The band edge of a layered potential

(a) A particle on the line has H = −d²/dx² + V (ħ²/2m = 1). V is periodic, and each period has layers of widths w = (1, 1, 1/4) and heights h = (0, 16, 1). Enclose the bottom E₀ of the spectrum.
(b) As in (a), with h = (0, 16, 8).

Bounds are rounded outwards (lower ones down, upper ones up), the free gap is rounded down, and the rank-one test's sum is rounded up. Percentages come from the rounded numbers as printed.

(a) The bottom belongs to a periodic function, and H ≥ V + W′ − W² for any W. The mean of V is μ = (16 + 1/4)/(9/4) = 65/9, an upper bound. With W′ = μ − V, W passes the interfaces at 0, 65/9, −14/9, 0 plus a constant, so centring it gives E₀ ≥ 65/9 − (79/18)² = −3901/324 > −12.05, no better than min V.

On one period −d²/dx² ≥ Δ(1 − |1⟩⟨1|), with Δ ≤ 4π²/(Σw)², the free gap, and |1⟩ the normalized constant. By Cauchy–Schwarz, H ≥ E if E < Δ and Σw/(h + Δ − E) ≤ Σw/Δ. Here 64π²/81 > 15/2 = Δ, and E = 8/3 passes the rank-one test: 6/29 + 6/125 + 3/70 ≤ 0.2978 ≤ 3/10. So E₀ ≥ 8/3 > 2.66.

For an upper bound let g be periodic with mean zero and g″ = V − μ, so that ∫Vg = −∫g′². At depth t in each layer, the first-order correction is
  g = 145/216 + 25t/9 − 65t²/18: ∫g′² = 1225/243, ∫g² = 13435/15552
  g = −35/216 − 40t/9 + 79t²/18: ∫g′² = 1561/243, ∫g² = 24781/25920
  g = −47/216 + 13t/3 − 28t²/9: ∫g′² = 3121/972, ∫g² = 10363/311040
In all ∫g′² = 1585/108, ∫g² = 38429/20736 and ∫(V − μ)g² = 11347/5832. So 1 + (2/3)g gives E₀ ≤ 65/9 + (−3170/243 + 11347/13122)/(9/4 + 38429/46656) < 3.26.

So 2.66 ≤ E₀ ≤ 3.26, a gap of 15% of the depth below V's mean (4.04). Numerically (uncertified) E₀ ≈ 3.179. On the same scale the lower bounds −12.05 and 2.66 miss it by 377% and 13%, and the upper bounds 7.23 and 3.26 by 100% and 2.0%.

(b) The mean of V is μ = (16 + 2)/(9/4) = 8, an upper bound. With W′ = μ − V, W passes the interfaces at 0, 8, 0, 0 plus a constant, so centring it gives E₀ ≥ 8 − 4² = −8, no better than min V.

Here 64π²/81 > 15/2 = Δ, and E = 25/8 passes the rank-one test: 8/35 + 8/163 + 2/99 ≤ 0.2979 ≤ 3/10. So E₀ ≥ 25/8 > 3.12.

At depth t in each layer, the first-order correction is
  g = 4/9 + 32t/9 − 4t²: ∫g′² = 448/81, ∫g² = 1088/1215
  g = 4t² − 40t/9: ∫g′² = 448/81, ∫g² = 1088/1215
  g = 32t/9 − 4/9: ∫g′² = 256/81, ∫g² = 4/243
In all ∫g′² = 128/9, ∫g² = 244/135 and ∫(V − μ)g² = 0. So 1 + (2/3)g gives E₀ ≤ 8 + (−1024/81)/(9/4 + 976/1215) = 57272/14839 < 3.86.

So 3.12 ≤ E₀ ≤ 3.86, a gap of 17% of the depth below V's mean (4.24). Numerically (uncertified) E₀ ≈ 3.761. On the same scale the lower bounds −8.00 and 3.12 miss it by 277% and 15%, and the upper bounds 8.00 and 3.86 by 100% and 2.3%.